Is there a gap in a chain that penalizes one entangled pair state?

Each site of an infinite chain has the states |0⟩, |1⟩, |2⟩, and H = Σhᵢ, where hᵢ acts on 2 consecutive sites as P₁ + P₂, with orthogonal projectors on
P₁: |01⟩ − |12⟩ − |20⟩
P₂: |00⟩
Bound Δ, the infimum of the positive spectrum over all finite defects and domain walls between zero-energy states.

All bounds are rounded outwards (lower ones down, upper ones up). The percentage width comes from the printed bounds, as does the percentage after “at least”, which is rounded down.

Up to period 3, the repeating patterns on which no term acts are 1, 2 and 021.

Upper bounds. H maps a finite defect in such patterns only to other shapes and positions of it, and any positive level among these is at least Δ (z is the Bloch phase per step, tried at ±1). A search of hundreds of defects for low levels gave these examples:
- …111 00 222… cannot move. On it H = 1.
- …222 0 111… and …222 12 111… form a closed class, which travels in steps of 1. On it 3H = [[2−z−z⁻¹,1−z⁻¹], [1−z,1]]. At z = 1 there is 1 zero mode, and the next level is 1/3.
- …111 22 021021… reaches more than 1000 shapes. Keeping 3, 10, 40, 200, 1000 of them, always adding the narrowest neighbour (widths up to 3, 3, 5, 8, 15), and minimizing ⟨H²⟩/⟨H⟩, which ignores zero modes, gives Δ ≤ 0.933, 0.791, 0.0526, 0.0314, 0.0269.

On 3 sites, h₁+h₂ splits the strings on which it acts into connected classes:
000: 2
001 012 020 122 202 (and 1 more with this spectrum): [[4,−1,−1,0,0], [−1,2,1,−1,−1], [−1,1,1,0,0], [0,−1,0,1,1], [0,−1,0,1,1]]/3, eigenvalues 0 (×2), 1/3, 1, 5/3
002 (and 1 more with this spectrum): 1
011 121 201 212 220: [[1,−1,−1,0,0], [−1,1,1,0,0], [−1,1,2,−1,−1], [0,0,−1,1,1], [0,0,−1,1,1]]/3, eigenvalues 0 (×3), 2/3, 4/3

Lower bounds. Let εₘ be the least nonzero level of m consecutive terms with open ends. Terms more than 1 apart commute, so their products are ≥ 0, and ‖h‖ ≤ 1. Squaring the block and adding its translates, as Knabe did, then gives Δ ≥ (mεₘ − 1)/(m − 1), which no length below makes positive. More flexibly, a semidefinite program makes Σᵢⱼhᵢhⱼ/(m − |i − j|) − γΣhᵢ/m + Y⊗1 − 1⊗Y ≥ 0 on the block, where Y acts on the excited states of m − 1 terms, within each class of strings that they connect. Over all translates Y cancels and only distant products are missing, so H² ≥ γH and Δ ≥ γ.
m | largest matrix | εₘ ≥ | in the class of | unknowns in Y | γ | seconds
2 | 5 | 1/3 | 001 | 2 | fails (≈ −0.33) | 0.01
3 | 15 | 0.0634 | 0010 | 18 | fails (≈ −0.17) | 0.03
4 | 29 | 0.0492 | 00102 | 145 | fails (≈ −0.034) | 0.09
5 | 87 | 0.0388 | 000100 | 1097 | 0.00161 | 1
6 | 181 | 0.0349 | 0001002 | 8290 | 0.0127 | 114

What mattered at m = 5. Each version of that inequality is limited by a worst block state (uncertified), whose products at distance 0, 1, … add up to about the best γ, in units of its energy. With Y = 0 it has 6, 25, 38, 25, 6% of its energy on successive terms, whereas Y forces equal shares.
version | % of its energy in the leading parts of h | products by distance | γ
Y = 0 | P₁: 65, P₂: 35 | 1.000, −1.200, 0.005, 0.0002, ≈0 | none
no products beyond distance 1 | P₁: 60, P₂: 40 | 1.000, −1.169 | none
full | P₁: 60, P₂: 40 | 1.0000, −1.0526, 0.0427, 0.0103, 0.0011 | 0.00161

So 0.0127 ≤ Δ ≤ 0.0269, a width of 53% of the upper bound. The level ε₆ exceeds Δ by at least 29%.